Do 6fπ and 6gπ cross in NeLi¹²⁺?

An electron in ℝ³ has H = −½Δ − 10/r_A − 3/r_B in atomic units, with A and B fixed R apart. In ξ = (r_A+r_B)/R and η = (r_B−r_A)/R, the level 6fπ has axial angular momentum m = 1, 2 nodes in ξ and 2 nodes in η, and 6gπ has m = 1, one node in ξ and 3 nodes in η (the names are those of the united atom). Are their energies E(R) ever equal?

Bounds are rounded outwards (lower ones down, upper ones up). The column "apart by at least" and the percentage come from the printed bounds.

6fπ starts from charge 13's 6f as −169/72 − 0.1118R². 4pπ, 5dπ and 6fπ never cross, so at large R they end at −25/8 (n = 4 on A), −2 (n = 5 on A) and −25/18 (n = 6 on A), 6fπ with parabolic numbers n₁ = 2, n₂ = 2. There it is about −25/18 − 3/R.
6gπ starts from charge 13's 6g as −169/72 − 0.05758R². 3pπ, 4dπ, 5fπ and 6gπ never cross, so at large R they end at −50/9 (n = 3 on A), −25/8 (n = 4 on A), −2 (n = 5 on A) and −25/18 (n = 6 on A), 6gπ with parabolic numbers n₁ = 1, n₂ = 3. There it is about −25/18 − 3/R − 27/(5R²).
These series put 6fπ lower at small R and 6gπ lower at large R.

With E = −2p²/R², 2r_Ar_B(H−E) is the sum of X = −∂(ξ²−1)∂ + 1/(ξ²−1) + p²(ξ²−1) − 13Rξ on ξ > 1 and Y = −∂(1−η²)∂ + 1/(1−η²) + p²(1−η²) − 7Rη on |η| < 1. 6fπ pairs X's third eigenvalue α with Y's third β, and 6gπ the second with the fourth. As α + β grows with p and vanishes at the level, a level is above a trial energy exactly when its α + β > 0 there. On Laguerre and Legendre series, X and Y are diagonal plus a sum of squares. Dropping the squares beyond a cut gives exact floors under α and β, and zeroing the coefficients beyond it gives ceilings.
At R = 1 and p = 1.098, 6fπ has α ≤ −13.10 and β ≤ 13.05, so α + β ≤ −0.05; 6gπ has α ≥ −20.86 and β ≥ 20.89, so α + β ≥ 0.03. So 6fπ < −2(1.098/1)² < 6gπ.
At R = 1.5 and p = 1.65, 6fπ has α ≥ −14.12 and β ≥ 14.32, so α + β ≥ 0.2; 6gπ has α ≤ −22.5 and β ≤ 22.1, so α + β ≤ −0.4. So 6gπ < −2(1.65/1.5)² < 6fπ.
Hence they cross between 1 and 1.5. At 1.5, cuts at N Laguerre and L Legendre terms give:
N | L | 6gπ | 6fπ | apart by at least | time
4 | 5 | [−2.70, −2.42] | [−2.53, −2.32] | overlap | 10 ms
5 | 7 | [−2.4770, −2.4742] | [−2.4004, −2.3994] | 0.0738 | 10 ms

Bisecting [1, 1.5], with cuts that enclose each level to 1/30 of their difference before rounding:
R | 6fπ | 6gπ | lower | N, L (each the larger of the two levels')
1.2 | [−2.421, −2.419] | [−2.433, −2.432] | 6gπ | 6, 8
1.1 | [−2.4209, −2.4207] | [−2.4193, −2.4192] | 6fπ | 6, 8
1.15 | [−2.4209, −2.4207] | [−2.4259, −2.4258] | 6gπ | 6, 8
1.12 | [−2.4209, −2.4208] | [−2.4219, −2.4218] | 6gπ | 6, 8
1.11 | [−2.42084, −2.42083] | [−2.42058, −2.42057] | 6fπ | 7, 9
1.115 | [−2.42086, −2.42085] | [−2.42124, −2.42122] | 6gπ | 7, 8
1.112 | [−2.4208476, −2.4208474] | [−2.4208396, −2.4208393] | 6fπ | 8, 9
A crossing lies in [1.112, 1.115], a range of 0.27%. The product RE falls as R grows, by the virial theorem, so the energy there is between 1.115×(−2.4209)/1.112 ≥ −2.428 and 1.112×(−2.4208)/1.115 ≤ −2.414, using long cuts for 6fπ's floor at 1.115 and its ceiling at 1.112.

There, uncertified, 6fπ has kinetic energy 2.43, ⟨ξ⟩ = 3.13 and ⟨η⟩ = −0.11 in its eigenfunctions of X and Y, and 6gπ has 2.57, 3.61 and −0.08, so the slopes differ by 0.14/1.11 ≈ 0.13. Both have m = 1, yet the non-crossing rule fails, because α is a further conserved quantity: about −13.3 for 6fπ and −21.1 for 6gπ.

Since RE falls, on a stretch [x, y] the difference 6fπ − 6gπ is at least (y × 6fπ's floor at y − x × 6gπ's ceiling at x)/y:
on [2.63, 3], (2.63×2.52 − 3×2.16)/3 ≥ 0.0492;
on [2.36, 2.63], (2.36×2.53 − 2.63×2.22)/2.63 ≥ 0.0502;
on [2.16, 2.36], (2.16×2.53 − 2.36×2.27)/2.36 ≥ 0.0455;
on [2.01, 2.16], (2.01×2.52 − 2.16×2.31)/2.16 ≥ 0.0350;
on [1.89, 2.01], (1.89×2.51 − 2.01×2.33)/2.01 ≥ 0.0301;
on [1.793, 1.89], (1.793×2.5 − 1.89×2.35)/1.89 ≥ 0.0216;
on [1.715, 1.793], (1.715×2.5 − 1.793×2.37)/1.793 ≥ 0.0212;
on [1.5, 1.511], (1.5×2.474 − 1.511×2.399)/1.511 ≥ 0.0569.
With 4 more such stretches, not shown, that excludes a crossing from 1.5 to 3.